Twelve strictly correlated electrons in a dome-shaped cloud with a dome-shaped core

In continuous three-dimensional space, twelve electrons have a density ρ that is the sum of a part ∝ (1 − r²/4)² for r < 2, holding 6, and a part ∝ (1 − r²/16)² for r < 4, holding 6. Pairs at distance d repel with w = 1/√(d² + 1). V is the least mean repulsion of any plan, a joint distribution of the 12 positions with density ρ.

Bounds on V are rounded outwards (lower ones down, upper ones up), and percentages come from the printed numbers.

A first bound uses only ∫r²ρ = 6·(4/3) + 6·(16/3) = 40. As Σ_{i<j} d² = 12Σ|r_i|² − |Σr_i|², the mean d² of the 66 pairs is at most (2/11)·40 ≈ 7.27, and since w is falling and convex in d², V is at least 66 times w at that d²: V ≥ 22.9.

Upper bounds. The mean number N(r) within r is 1, 2, … at r = 0.675, 0.877, 1.04, 1.18, 1.31, 1.46, 1.63, 1.87, 2.22, 2.56, 2.95. Cut ρ into 2400 thin shells of equal weight, deal them into 200 equally likely configurations, optimize each one's angles and rotate it at random. Placing electrons at N(r) = t, 1 + t, 2 + t, … for 0 < t < 1 gives V ≤ 26.8378, the zigzag t, 2 − t, 2 + t, 4 − t, 4 + t, … gives 26.8122, and annealing the deal gives 26.8102 (11 s).

Lower bounds. Suppose w ≥ g = u(r) + u(r′) + Σ_{l≤L} K_l(r, r′) P_l(cos θ) at all radii and mutual angles θ, where each kernel K_l is positive semidefinite. Summed over all pairs and self-pairs, its term is a sum of squared multipole moments, which average at least those of ρ (zero for l > 0). So V ≥ 11∫ρu + ½∬ρρK₀ − ½Σ∫ρK_l(r, r). A semidefinite program finds g in 20 radial splines, and interval arithmetic checks it everywhere, lowering it slightly where needed. Gaps to the best plan are relative to its repulsion:
L | unknowns | V ≥ | gap | time | g at r = r′ = 1.5
0 | 210 | 21.0000 | 22% | 6 s | 0.316
1 | 420 | 25.9362 | 3.3% | 9 s | 0.425 + 0.155 cos θ
2 | 630 | 26.6280 | 0.68% | 10 s | 0.452 + 0.188 cos θ + 0.053 P₂
3 | 840 | 26.7943 | 0.059% | 9 s | 0.464 + 0.210 cos θ + 0.079 P₂ + 0.021 P₃
4 | 1050 | 26.7945 | 0.059% | 13 s | 0.465 + 0.211 cos θ + 0.081 P₂ + 0.022 P₃ + 0.001 P₄

So 26.7945 ≤ V ≤ 26.8102. What follows is uncertified.

The bound's derivative approximates the Kantorovich potential v = δV/δρ; a trap −v would balance the repulsion. The last three columns are averages over the best plan, for an electron at r and for the count within r:
r | N(r) | ρ | v − v(3.4) | outward force | distance to nearest neighbour | count's variance
0.38 | 0.19 | 0.82 | 3.15 | 0.55 | 1.2 | 0.16
0.56 | 0.59 | 0.76 | 3.02 | 0.79 | 1.2 | 0.24
0.84 | 1.79 | 0.62 | 2.76 | 1.1 | 1.2 | 0.34
1 | 2.76 | 0.53 | 2.57 | 1.2 | 1.2 | 0.60
1.2 | 4.17 | 0.40 | 2.33 | 1.3 | 1.2 | 0.63
1.4 | 5.60 | 0.28 | 2.07 | 1.3 | 1.3 | 0.52
1.6 | 6.85 | 0.17 | 1.81 | 1.3 | 1.4 | 0.29
1.8 | 7.77 | 0.091 | 1.55 | 1.2 | 1.6 | 0.44
2.2 | 8.95 | 0.048 | 1.08 | 1.1 | 1.8 | 0.28
2.6 | 10.11 | 0.033 | 0.661 | 0.97 | 2.1 | 0.11
3.2 | 11.48 | 0.013 | 0.146 | 0.76 | 2.5 | 0.25
3.4 | 11.75 | 0.0075 | 0 | 0.70 | 2.7 | 0.19

How closely the rounded series for g follow w at r = r′ = 1.5 (rounded and not yet lowered, they can slightly exceed it):
θ | w | L = 1 | L = 2 | L = 4
15° | 0.931 | 0.575 | 0.681 | 0.760
30° | 0.790 | 0.559 | 0.648 | 0.706
45° | 0.657 | 0.535 | 0.598 | 0.630
60° | 0.555 | 0.503 | 0.539 | 0.550
75° | 0.480 | 0.465 | 0.479 | 0.480
90° | 0.426 | 0.425 | 0.426 | 0.425
105° | 0.387 | 0.385 | 0.382 | 0.386
120° | 0.359 | 0.348 | 0.351 | 0.359
150° | 0.326 | 0.291 | 0.322 | 0.326
180° | 0.316 | 0.270 | 0.317 | 0.314

Each program's dual is a relaxed pair distribution. In any plan 12 + 2⟨Σ_{i<j} P_l(cos θ)⟩ is a mean square, but these distributions need to keep it nonnegative only for l ≤ L:
l | L = 1 | L = 2 | L = 4 | plan
1 | 0.3 | 0.03 | 0.04 | 0.1
2 | −50 | 1.9 | 1.1 | 1.5
3 | 28 | −40 | 3 | 2.5
4 | 53 | 62 | 1.2 | 1.9
5 | −6 | −0.4 | 33 | 31
6 | −15 | 34 | 15 | 11

Some of the plan's configurations, as radii and angles from the outermost, with their repulsion before rounding:
3.2 at 0°, 3.1 at 146°, 2.2 at 98°, 2.2 at 96°, 1.6 at 73°, 1.5 at 68°, 1.5 at 146°, 1.1 at 45°, 1.1 at 121°, 1.0 at 43°, 1.0 at 121°, 0.31 at 107°: repulsion 26.7
3.5 at 0°, 2.8 at 149°, 2.4 at 110°, 1.9 at 84°, 1.7 at 75°, 1.5 at 65°, 1.4 at 137°, 1.3 at 56°, 1.2 at 126°, 0.91 at 25°, 0.78 at 117°, 0.44 at 99°: repulsion 26.7
3.2 at 0°, 2.6 at 168°, 2.5 at 98°, 2.0 at 90°, 1.8 at 75°, 1.7 at 98°, 1.3 at 59°, 1.2 at 127°, 1.1 at 135°, 0.98 at 34°, 0.82 at 57°, 0.53 at 125°: repulsion 26.9
3.0 at 0°, 2.8 at 168°, 2.5 at 97°, 1.9 at 92°, 1.9 at 94°, 1.6 at 67°, 1.4 at 64°, 1.2 at 131°, 1.1 at 133°, 0.94 at 35°, 0.72 at 59°, 0.59 at 128°: repulsion 26.9
2.9 at 0°, 2.9 at 173°, 2.4 at 95°, 2.0 at 82°, 1.9 at 77°, 1.6 at 112°, 1.4 at 121°, 1.2 at 55°, 1.1 at 50°, 0.96 at 133°, 0.67 at 131°, 0.65 at 43°: repulsion 26.9